# A lower bound that keeps the on-site repulsion, by freezing one spin at a time: 5 electrons in 5 orbitals of CH₂=CH···H···AlH₂ with H1 2.37 Å from C2 and 1.56 Å from Al

The reacting complex CH₂=CH···H···AlH₂, with H1 2.37 Å from C2 and 1.56 Å from Al, in a straight line. Bond lengths in Å: C2–C3 1.32. We keep 5 electrons in 5 atom-centred combinations of ROHF/def2-SVP orbitals of the doublet, and freeze the other 26. They are 1 = s(H1), 2 = sp(Al→H1), 3 = p(C2), 4 = p(C3), 5 = sp(C2). Only the Coulomb integrals (pp|qq) and the larger exchange integrals (pq|pq) are kept, and the mean field of the others is included in h.

H = Σ h_pq E_pq + ½ Σ (pq|rs) (E_pq E_rs − δ_qr E_ps), where E_pq = a†_p↑ a_q↑ + a†_p↓ a_q↓. It is defined by these rounded integrals, in units of 5 millihartree, with h_pq = h_qp and (pq|rs) = (qp|rs) = (rs|pq). Any others are zero.
h11 = −302, h22 = −196, h33 = −315, h44 = −260, h55 = −340, h12 = −50, h15 = −12, h25 = 1, h34 = −31
(11|11) = 156, (11|22) = 73, (11|33) = 43, (11|44) = 32, (11|55) = 52, (22|22) = 76, (22|33) = 30, (22|44) = 24, (22|55) = 33, (33|33) = 122, (33|44) = 67, (33|55) = 105, (44|44) = 120, (44|55) = 62, (55|55) = 121
(35|35) = 9

Proved bounds are rounded outwards, gaps and percentages come from the printed bounds, and a number after “at most” is rounded up. Means, estimates and other approximate numbers below are rounded one at a time, so a list of them can miss its exact total in the last digit, and one that shows as zero may just be small.

The aim is to bound the lowest energy E of 5 electrons from below, by an argument whose matrices have only one row for each orbital. Write n1 = E_11, T12 = E_12 + E_21 and so on, and |A|² = A†A.

## A trial state

For an upper bound use a Gutzwiller state ψ. Start from the determinant with these molecular orbitals, given as unnormalized combinations of orbitals 1 to 5:
two electrons in each of (5, 4, 0, 0, 1) and (0, 0, 1, 1, 0)
one up electron in (−1, −2, 0, 0, 10)
Expand it in occupations of the original orbitals, and multiply each term by g_p for every doubly occupied p, with g = (0.8, 0.8, 0.7, 0.7, 0.6).
Summing exactly over its 36 determinants gives, for the occupations and the main hops,
⟨n1⟩ ≈ 1.16, ⟨n2⟩ ≈ 0.84, ⟨n3⟩ ≈ 1.00, ⟨n4⟩ ≈ 1.00, ⟨n5⟩ ≈ 1.00, ⟨T12⟩ ≈ 1.91, ⟨T15⟩ ≈ 0.26, ⟨T34⟩ ≈ 1.88, ⟨T35⟩ ≈ 0.00
The one-electron part of H has the mean −1587.3694 and the repulsion 566.0594, both rounded up, so E ≤ −1021.31.

## Dropping the fluctuations

Measure the charges from round values near their means, δn = n − (1.2, 0.8, 1, 1, 1), and let W = ½ Σ (pp|qq) δn_p δn_q, summed over all p and q. Each exchange integral contributes ½ (pq|pq)(T_pq² − n_p − n_q) to H. Centre its square in the same way, and let
X = 4.5 T35²
Then
H − W − X = −844.22 − 7.4 n1 + 1.4 n2 − 10.9 n3 − 13.4 n4 − 28.2 n5 − 50 T12 − 12 T15 + T25 − 31 T34
Call the matrix of this one-electron operator F. Its eigenvalues, rounded down and checked exactly, are −55.7, −43.18, −26.74, 18.87 and 48.22. The Coulomb matrix (pp|qq) is positive definite, so dropping W and X and filling the lowest levels gives Onsager's bound, E ≥ −844.22 − 2·55.7 − 2·43.18 − 26.74 = −1068.72.

That is about 47.41 below the upper bound, and ⟨W⟩ in ψ accounts for 35.36 of it, because hopping keeps the charges fluctuating:
⟨δn1²⟩ ≈ 0.39, ⟨δn2²⟩ ≈ 0.39, ⟨δn3²⟩ ≈ 0.33, ⟨δn4²⟩ ≈ 0.33, ⟨δn5²⟩ ≈ 0.02

## How much on-site repulsion can be kept

The next argument can handle on-site terms ½ u_p δn_p², so take as much of them out of W as leaves the rest a sum of squares. Then Σ u_p c_p² can't exceed Σ (pp|qq) c_p c_q for any charges c that add up to zero. The tightest limits from moving one charge between two orbitals, along with the tightest for each orbital, are
u1 + u2 ≤ 86, u3 + u4 ≤ 108, u3 + u5 ≤ 33, u4 + u5 ≤ 117
Each unit of u_p gains about ½ ⟨δn_p²⟩, and the estimates here use unrounded values. Equal values can go up to about 15.9, for an estimated gain of 11.5. By this estimate, it is better to spend where the fluctuation is largest for its coefficient in these limits. Within the limits from every possible c, we maximize a weighted sum of the √(u_p + ū), where ū is the limit for equal values. We try weighting by the fluctuations, and then by how fast each u_p raises the next argument's bound, and keep the u with the higher bound. Tuning numerically gives
u = (62, 18, 22, 68, 0), with an estimated gain of 30.3.
With these values, the rest of W is smallest on a pattern of charges near c = (0, 0, 2, −1, −1), which gives the limit 4 u3 + u4 + u5 ≤ 165.
The δn add up to zero, so eliminate δn5 from W′ = W − ½ Σ u_p δn_p² and complete the square in each of the others in turn. The weights are about 56, 3.0, 2.1 and 1.2, all positive, so W′ ≥ 0, and dropping it leaves a Hubbard model.

## Freezing one spin at a time

Let z_p = n_p − 1 and s_pσ = 2 a†_pσ a_pσ − 1, which is ±1. Then ½ u_p z_p² = Δ_p (1 + s_p↑ s_p↓), with Δ = u/4. Following Langer and Mattis, give half of this interaction to each spin. The up electrons then move in a potential ±Δ_p that the down electrons set:
K↑ = Σ M_pq (a†_p↑ a_q↑ − ½ δ_pq), with M_pq = f_pq + δ_pq Δ_p s_p↓,
and likewise for K↓. Off the diagonal, f = F. On it, f_pp = F_pp − u_p z̄_p − μ − v_p, where z̄ = z − δn is roughly the mean of z, and μ is a chemical potential, which is tuned, and usually puts zero between the filled and empty eigenvalues of f, or near a half-filled one. The terms v_p z_p are held back to cancel ones that the squares will produce, so v is adjusted to match those, both before and after the squares are rounded. Take
Δ = (15.5, 4.5, 5.5, 17, 0)
z̄ = (0.2, −0.2, 0, 0, 0)
μ = −26
v = (−2.2, 0.9, 0.6, 0.1, 0)
Then f has the diagonal (8.4, 30.1, 14.5, 12.5, −2.2). The constant gains tr F + Σ Δ + ½ Σ u z̄² + μ Σ z, and becomes −844.22 − 58.5 + 42.5 + 1.6 = −858.62. So
H ≥ K↑ + K↓ − 858.62 − 2.2 z1 + 0.9 z2 + 0.6 z3 + 0.1 z4

For two vectors χ and φ, let C = Σ χ_p a_p↑ and B = Σ (Mφ)_p a_p↑. The s_p↓ commute with every a_q↑, so B†B + BB† is just |Mφ|², and the terms with six fermion operators cancel between these two squares:
|wC + B|² + |wC† − B†|² = w² |χ|² + |Mφ|² + w ([C†, B] + [B†, C])
If the χ and φ run over dual bases, the commutators add up to 4K↑. Since s² = 1, |Mφ|² = φ·Qφ + 2 Σ Δ_p φ_p (fφ)_p s_p↓, where Q = f² + Δ². So, dividing by 4w and adding the two spins,
K↑ + K↓ ≥ −Σ (w |χ|² + φ·Qφ/w)/2 − Σ r_p z_p, with r_p = Δ_p Σ φ_p (fφ)_p/w,
where the unlabelled sums run over the basis, and each member has its own w > 0. Call the first sum the cost. The lower triangle of Q, rounded, is
1: 2955
2: −1937, 3427
3: 0, 0, 1202
4: 0, 0, −837, 1406
5: −124, 628, 0, 0, 150

## Choosing the basis

The simplest choice makes χ = φ each orbital in turn, with w = √Q_pp. The cost is then about 54.4 + 58.5 + 34.7 + 37.5 + 12.2 = 197.3, which would give about −1055.9 if the terms in z still cancelled. That wastes the off-diagonal part of Q. Replacing the basis vector φ⁽ᵏ⁾ by φ⁽ᵏ⁾ − x φ⁽ʲ⁾, and χ⁽ʲ⁾ by χ⁽ʲ⁾ + x χ⁽ᵏ⁾, keeps the bases dual. To second order it is best at x = Q_jk/(w_j (w_j + w_k)), where it gains Q_jk²/(2 w_j w_k (w_j + w_k)). These are the pairs with a Q_jk that is not rounded to zero, or the twelve largest if there are more, worked out from the unrounded Q.

| j, k | x | estimated gain |
| --- | --- | --- |
| 1, 2 | −0.32 | 5.22 |
| 1, 5 | −0.03 | 0.17 |
| 2, 5 | 0.15 | 3.89 |
| 3, 4 | −0.33 | 3.73 |

No basis can bring the cost below the trace of √Q, which is about 178.7. That is reached when Σ w χχᵀ = √Q, so take the χ from completing squares in √Q, which to first order gives the x above. We choose the basis before the last adjustment of v, and so with a Q slightly different from the one shown. The dual vectors φ form a triangular matrix. Round it to one decimal, move entries below its diagonal by 0.1 where that lowers the cost, and drop those that gain almost nothing. The χ are then the exact duals of the φ, and are shown rounded. Each w is near √(φ·Qφ/|χ|²), and each cost (w |χ|² + φ·Qφ/w)/2 is rounded up.

| φ | χ | φ·Qφ | w | cost |
| --- | --- | --- | --- | --- |
| (1, 0, 0, 0, 0) | (1, −0.4, 0, 0, 0.02) | 2955 | 50 | 58.56 |
| (0.4, 1, 0, 0, 0) | (0, 1, 0, 0, 0.2) | 2350.4 | 48 | 49.45 |
| (0, 0, 1, 0, 0) | (0, 0, 1, −0.4, 0) | 1201.5 | 32 | 37.34 |
| (0, 0, 0.4, 1, 0) | (0, 0, 0, 1, 0) | 929 | 30 | 30.49 |
| (−0.1, −0.2, 0, 0, 1) | (0, 0, 0, 0, 1) | 12.7 | 3.6 | 3.57 |

They give r ≈ (−2.198, 0.952, 0.644, 0.057, 0.000). Since |z_p| ≤ 1, what is left of Σ (v_p − r_p) z_p is at least −0.15. Hence
E ≥ −858.62 − 58.56 − 49.45 − 37.34 − 30.49 − 3.57 − 0.15 = −1038.18
which closes 64% of the gap between Onsager's bound and the upper bound.

## Where the slack is

The lower bound is at most 16.87 below the upper bound. Evaluating each nonnegative part in ψ shows where that slack lies.

| part | slack |
| --- | --- |
| W′, the repulsion that was dropped | 5.05 |
| X, the exchange squares | 4.50 |
| the squares of the first row | 0.61 |
| the squares of the second row | 1.32 |
| the squares of the third row | 0.87 |
| the squares of the fourth row | 0.98 |
| the squares of the fifth row | 3.36 |
| rounding, and the leftover terms in z | 0.18 |

## Result

So −1038.18 ≤ E ≤ −1021.31 is proved for this Hamiltonian. The window is 16.87 wide (about 84 millihartree). Diagonalizing in floating point gives E ≈ −1022.36, which isn't part of the proof.